Making a bootstrap see the offset charge of a loop of three Josephson junctions

Superconducting islands 1 and 2 and the ground, 0, are joined by the junctions 1–0, 1–2 and 2–0 (area 0.75). A junction of the default area, 1, has capacitance C and Josephson energy 1, in units of e²/2C. A further capacitance 2C joins 1–0. H = 4(n − g)ᵀc⁻¹(n − g) + V, where c is the capacitance matrix in units of C, nⱼ = −i ∂/∂φⱼ counts Cooper pairs, with no cut-off, the offset charges are g = (0.25, 0.25), and
  V = −cos φ₁ − 0.75 cos φ₂ − cos(φ₁ − φ₂).
Bound the ground energy E₀.

Bounds, including those on the charging energy, ε and the shift, are rounded outwards (lower ones down, upper ones up). Gaps and percentages come from the printed numbers.

Here c = [4, −1; −1, 1.75], so the charging energy at g = 0 is (7n₁² + 8n₁n₂ + 16n₂²)/6. With the offsets it is (112n₁² + 128n₁n₂ + 256n₂² − 88n₁ − 160n₂ + 31)/96. With uⱼ = exp(iφⱼ), n − g has the same commutators as n, so squares alone can't prove more than the ground energy at g = 0. But charges are integers, which makes each of these products P nonnegative:
  n₁(n₁ − 1), n₂(n₂ − 1), (n₁ + n₂)(n₁ + n₂ − 1), (n₁ − n₂)(n₁ − n₂ − 1)

Subtracting
  0.3n₂(n₂ − 1)
leaves the charging energy (560n₁² + 640n₁n₂ + 1136n₂² − 440n₁ − 656n₂ + 155)/480, which is at least 0.0534 for all real n. Its offset can only raise the energy, so E₀ ≥ 0.0534 + min ε, where ε is the local energy of any exp F under (35n₁² + 40n₁n₂ + 71n₂²)/30 + V. Take
  F = 0.54 cos φ₁ + 0.23 cos φ₂ + 0.31 cos(φ₁ − φ₂)
  ∂₁F = −0.54 sin φ₁ − 0.31 sin(φ₁ − φ₂)
  ∂₂F = −0.23 sin φ₂ + 0.31 sin(φ₁ − φ₂)
  ε = (−203045 − 294726 cos φ₁ − 173620 cos φ₂ + 102060 cos 2φ₁ + 49680 cos(φ₁ + φ₂) − 240480 cos(φ₁ − φ₂) + 37559 cos 2φ₂ + 50220 cos(2φ₁ − φ₂) + 72726 cos(φ₁ − 2φ₂) + 63426 cos(2φ₁ − 2φ₂))/600000
A sum of squares proves ε ≥ −1.11, so E₀ ≥ −1.0566. On the charge states (−1, 0), (−1, 1), (0, 0), (0, 1), (1, 0),
  H = [2.40625, −0.375, −0.5, 0, 0; −0.375, 199/96, −0.5, −0.5, 0; −0.5, −0.5, 31/96, −0.375, −0.5; 0, −0.5, −0.375, 127/96, −0.5; 0, 0, −0.5, −0.5, 55/96],
and the vector (0.21, 0.32, 1, 0.49, 0.71) gives E₀ ≤ −0.48.

Level L imposes ⟨O†O⟩ ≥ 0 on products of up to L of V's exponentials, or up to L − 1 and one charge, and ⟨O†PO⟩ ≥ 0 on products of up to L − 1. The duals are checked exactly. The gap is the distance to the best upper bound, relative to the shift E₀(g) − E₀(0) ≈ 0.0824.

L | free moments | lower bound without P | with P | gap | seconds
1 | 20 | −1.066 | −1.054 | 4.2 | 0.03
2 | 98 | −0.81819 | −0.74109 | 0.37 | 0.4
3 | 248 | −0.7959 | −0.7130 | 0.027 | 8

A trial state with all |nⱼ| ≤ 15 gives E₀ ≤ −0.7108. At g = 0, the last bound without P and a similar trial state put E₀(0) in [−0.7959, −0.7932], so the shift lies in [0.0802, 0.0851]. At level 2 the heaviest term with P is about 0.64 O†PO, with P = n₂(n₂ − 1) and O ≈ 1 + 0.2u₁ − 0.1u₂ − 0.1u₂⁻¹ + 0.1u₁⁻¹ − 0.2u₁u₂⁻¹ − 0.1u₁⁻¹u₂, rounded to tenths and without any smaller terms.

kept at level 2 (selected cases) | lower bound | part of the full gain
no P | −0.81819 | 0%
only ⟨P⟩ ≥ 0 | −0.81418 | 5.2%
only single islands' P | −0.75362 | 83.7%
only P = n₁(n₁ − 1) | −0.81218 | 7.8%
only P = n₂(n₂ − 1) | −0.76187 | 73.0%
only P = (n₁ + n₂)(n₁ + n₂ − 1) | −0.79178 | 34.3%
everything | −0.74109 | 100%

The last optimum without P has ⟨n⟩ = g, and its least ⟨P⟩ is ⟨n₂(n₂ − 1)⟩ = −0.040, which no integer charge allows.

As the first offset varies, with the products P shifted to follow it:

g₁ | E₀, from level 2 and a trial state
0 | [−0.760, −0.725]
0.2 | [−0.744, −0.713]
0.4 | [−0.740, −0.709]
0.6 | [−0.755, −0.720]
0.8 | [−0.762, −0.729]